Density-matrix bounds for the thiocyanate ion (NCS⁻) as the C–N bond stretches, (10e, 9o)

The model geometry is linear, with these bond lengths in Å: C–S 1.66; C–N 1.18. From there C–N is set to r = 1, 1.18, 1.4, 1.7, 2 and 2.4 Å, the pieces moving rigidly. At each point H is the Coulomb Hamiltonian of 10 electrons in the 9 natural orbitals of a ¹A₁ CASSCF/def2-SVP solution, with 10 inner orbitals (6 a₁, 2 b₁, 2 b₂) kept full. This finite model is defined by its integrals in double precision, and its lower bounds say nothing about the continuum.

Orbitals at 1.18 Å (C2v labels; main atomic weights):
1 (a₁): mainly s (σ); N 2s 77%, N 2p 10%
2 (a₁): σ(C–S); S 3p 43%, C 2s 31%
3 (a₁): σ(C–N); N 2p 60%, C 2p 26%
4 (b₁), 5 (b₂): π(C–N); N 2p 59%, C 2p 40%
6 (b₁), 7 (b₂): π*(C–N); C 2p 52%, N 2p 40%
8 (a₁): σ*(C–S, C–N); C 2s 47%, N 2p 18%, S 3p 17%
9 (a₁): σ*(C–S, C–N); C 2p 41%, S 3p 29%

E(r) is H's lowest singlet eigenvalue, in millihartree (mEh) from −489.678 hartree. The correlation energy will mean its depth below the restricted Hartree–Fock solution of H that is reached from Φ, the closed-shell determinant of these orbitals with most weight in that state. How do the lower bounds hold up along this path, and do MP2 or coupled cluster fall below them?

Energy bounds are rounded outwards (lower ones down, upper ones up), and MP2, CCSD and CCSD(T) energies towards E. The bounds' gaps, and the percentages that follow, come from the printed numbers.

⟨H⟩ is linear in the one- and two-electron density matrices (the moments), so its minimum under conditions that every state obeys is a lower bound, here certified in interval arithmetic. The minimizing moments are called the optimum. With annihilators a, occupations n = a†a and their total N, ⟨B†B⟩ ≥ 0 for any linear combination B of monomials aa (D), a†a† (Q) or a†a (G). For aaa (T1) or a†aa (T2), the three-electron terms cancel in ⟨B†B + BB†⟩ ≥ 0. The moments are spin-invariant, and obey the sum rules ⟨X(N − 10)⟩ = ⟨XS_z⟩ = 0 for X = 1 or a†a.

Full CI gives the trial state Ψ (¹A₁), which is numerically exact, so the gaps below are the lower bounds' own slack.
r | natural occupations | weight of Φ | correlation energy | E ≤
1 Å | 2.00 1.99 1.98 1.97 1.97 0.04 0.04 0.02 0.01 | 0.95 | 112 | −36.892
1.18 Å | 2.00 1.98 1.98 1.95 1.95 0.06 0.06 0.02 0.01 | 0.93 | 139 | −139.634
1.4 Å | 1.99 1.98 1.96 1.91 1.91 0.09 0.09 0.04 0.02 | 0.89 | 177 | −81.926
1.7 Å | 1.99 1.98 1.92 1.84 1.84 0.16 0.16 0.09 0.02 | 0.81 | 221 | 49.14
2 Å | 1.99 1.98 1.85 1.75 1.75 0.25 0.25 0.16 0.02 | 0.71 | 225 | 149.07
2.4 Å | 1.99 1.98 1.65 1.52 1.52 0.47 0.47 0.36 0.02 | 0.48 | 210 | 225.02

Lower bounds, with each gap as a share of the correlation energy:
r | DQ | DQG | DQG+T1 | DQG+T1+T2
1 Å | −633 (532%) | −48.96 (11%) | −41.60 (4.2%) | −37.309 (0.37%)
1.18 Å | −1008 (625%) | −155.34 (11%) | −146.41 (4.9%) | −140.458 (0.59%)
1.4 Å | −1413 (752%) | −103.3 (12%) | −92.47 (6.0%) | −83.639 (0.97%)
1.7 Å | −1795 (834%) | 19.7 (13%) | 32.00 (7.8%) | 45.39 (1.7%)
2 Å | −2021 (964%) | 113.8 (16%) | 126.4 (10%) | 142.23 (3.0%)
2.4 Å | −2292 (1199%) | 185.7 (19%) | 199.9 (12%) | 213.43 (5.5%)
mean seconds | 0.5 | 0.7 | 1.6 | 9.8

Next is the DQG optimum, uncertified. An eigenvalue is the least value of a condition's mean square over B with coefficients of norm 1 (– if above −10⁻⁵). At 2.4 Å another singlet is so close that the optimum may resemble a mixture of states.
r | DQG gap | largest difference from Ψ's occupations | T1 eigenvalue | T2 eigenvalue | gap closed by T1
1 Å | 12.068 | 0.0057 | −0.0043 | −0.0067 | 61%
1.18 Å | 15.706 | 0.010 | −0.0066 | −0.0099 | 57%
1.4 Å | 21.374 | 0.016 | −0.0091 | −0.014 | 51%
1.7 Å | 29.44 | 0.021 | −0.012 | −0.019 | 42%
2 Å | 35.27 | 0.019 | −0.019 | −0.031 | 36%
2.4 Å | 39.32 | 0.064 | −0.051 | −0.071 | 36%

At 1.18 Å, Ψ has the leading weights |222220000⟩ 0.927, |222111100⟩ 0.017, |222022000⟩ 0.013 (digits are occupations of that point's natural orbitals, in order). The DQG optimum violates T2, for example on orbitals 2 [σ(C–S)], 4 [π(C–N)], 6 [π*(C–N)] and 9 [σ*(C–S, C–N)]. Take B₁ = a†₄↓a₆↓a₂↑ and B₂ = a†₂↓a₉↓a₂↑ (braces are anticommutators).
rounded mean of | Ψ | DQG
{B₁†, B₁} = n₂↑(1−n₄↓)n₆↓ + (1−n₂↑)n₄↓(1−n₆↓) = n₄↓ − n₂↑n₄↓ + n₂↑n₆↓ − n₄↓n₆↓ | 0.0320 | 0.0299
{B₂†, B₂} = n₂↑(1−n₂↓)n₉↓ + (1−n₂↑)n₂↓(1−n₉↓) | 0.0030 | 0.0000
{B₁†, B₂} = −[n₂↑ + (1−n₂↑)]a†₂↓a†₆↓a₉↓a₄↓ = −a†₂↓a†₆↓a₉↓a₄↓ | 0.0047 | 0.0067
In the last column B₂ has a mean square of about zero, which by Cauchy–Schwarz leaves no room for such a cross term. For B = B₁ − 3B₂, ⟨B†B + BB†⟩ = 0.0299 + 9×0.0000 − 6×0.0067 = −0.0103, against 0.0308 in Ψ. Alone, this 2×2 block gives E ≥ −155.20, closing 0.9% of the gap.

That optimum also violates T1, for example on orbitals 2 [σ(C–S)], 6 [π*(C–N)] and 8, 9 [σ*(C–S, C–N)]. Take B₁ = a₈↑a₆↑a₂↓ and B₂ = a₉↑a₆↑a₂↓.
rounded mean of | Ψ | DQG
{B₁†, B₁} = n₂↓n₆↑n₈↑ + (1−n₂↓)(1−n₆↑)(1−n₈↑) = 1 − n₂↓ − n₆↑ − n₈↑ + n₂↓n₆↑ + n₂↓n₈↑ + n₆↑n₈↑ | 0.0060 | 0.0028
{B₂†, B₂} = n₂↓n₆↑n₉↑ + (1−n₂↓)(1−n₆↑)(1−n₉↑) | 0.0041 | 0.0000
{B₁†, B₂} = [n₂↓n₆↑ − (1−n₂↓)(1−n₆↑)]a†₈↑a₉↑ = −(1 − n₂↓ − n₆↑)a†₈↑a₉↑ | −0.0034 | −0.0030
In the last column B₂ has a mean square of about zero, which by Cauchy–Schwarz leaves no room for such a cross term. For B = B₁ + B₂, ⟨B†B + BB†⟩ = 0.0028 + 0.0000 − 2×0.0030 = −0.0032, against 0.0033 in Ψ. Alone, this 2×2 block gives E ≥ −155.27, closing 0.4% of the gap.

At 2.4 Å, where the DQG gap is largest in mEh, Ψ has the leading weights |222220000⟩ 0.484, |222022000⟩ 0.069, |222200200⟩ 0.069. The DQG optimum violates T1, for example on orbitals 3 [σ(C–N)], 4 [π(C–N)], 6, 7 [π*(C–S, C–N)] and 8 [σ*(C–N)]. Take B₁ = a₈↑a₇↑a₄↓ and B₂ = a₇↑a₆↑a₃↓.
rounded mean of | Ψ | DQG
{B₁†, B₁} = n₄↓n₇↑n₈↑ + (1−n₄↓)(1−n₇↑)(1−n₈↑) = 1 − n₄↓ − n₇↑ − n₈↑ + n₄↓n₇↑ + n₄↓n₈↑ + n₇↑n₈↑ | 0.139 | 0.169
{B₂†, B₂} = n₃↓n₆↑n₇↑ + (1−n₃↓)(1−n₆↑)(1−n₇↑) | 0.081 | 0.008
{B₁†, B₂} = −[n₇↑ + (1−n₇↑)]a†₄↓a†₈↑a₆↑a₃↓ = −a†₄↓a†₈↑a₆↑a₃↓ | 0.082 | 0.068
In the last column the cross term's size exceeds the Cauchy–Schwarz limit √(0.169×0.008) = 0.037. For B = B₁ − 2B₂, ⟨B†B + BB†⟩ = 0.169 + 4×0.008 − 4×0.068 = −0.071, against 0.135 in Ψ. Alone, this 2×2 block gains next to nothing.

That optimum also violates T2, for example on orbitals 3 [σ(C–N)] and 4, 5 [π(C–N)]. For B = a†₃↓a₅↑a₄↑, {B†, B} = (1−n₃↓)n₄↑n₅↑ + n₃↓(1−n₄↑)(1−n₅↑) = n₃↓ − n₃↓n₄↑ − n₃↓n₅↑ + n₄↑n₅↑ has the mean 0.044 in Ψ, but −0.017 in that optimum. Alone, this inequality gains next to nothing.

MP2, CCSD (iterated from the CISD amplitudes) and CCSD(T) are floating-point values for the same H, on the restricted Hartree–Fock solution that Φ relaxes to. A value below a lower bound is marked with the first rung that shows it. A ? means that the printed bounds do not decide. Unmarked values lie above E.
r | HOMO–LUMO gap (hartree) | MP2 | CCSD | CCSD(T)
1 Å | 1.06 | −26.9 | −35.93 | −36.34
1.18 Å | 0.84 | −133.5 | −137.6 | −138.34
1.4 Å | 0.64 | −86.5 < DQG+T1+T2 | −77.1 | −79.0
1.7 Å | 0.48 | 42.3 < DQG+T1+T2 | 61.6 | 53.5
2 Å | 0.39 | 215.2 | 173.3 | 145.8 ?
2.4 Å | 0.28 | 329.8 | 264.7 | 229.0
MP2 is below this H's exact energy at 1.4 Å and 1.7 Å, at 1.7 Å by at least 45.39 − 42.3 = 3.09 mEh (1.4% of the correlation energy).

One point's lower bound and another's upper bound enclose E(2.4 Å) − E(1.18 Å), which the trial energies put at 364.654.
conditions | at least | at most | width over that
DQG | 185.7 − (−139.634) = 325.334 | 225.02 − (−155.34) = 380.36 | 15%
DQG+T1 | 199.9 − (−139.634) = 339.534 | 225.02 − (−146.41) = 371.43 | 8.7%
DQG+T1+T2 | 213.43 − (−139.634) = 353.064 | 225.02 − (−140.458) = 365.478 | 3.4%
DQG proves that 1.18 Å is the lowest of these points in this orbital space, whereas DQ cannot rule out 1 Å, 1.4 Å, 1.7 Å, 2 Å or 2.4 Å.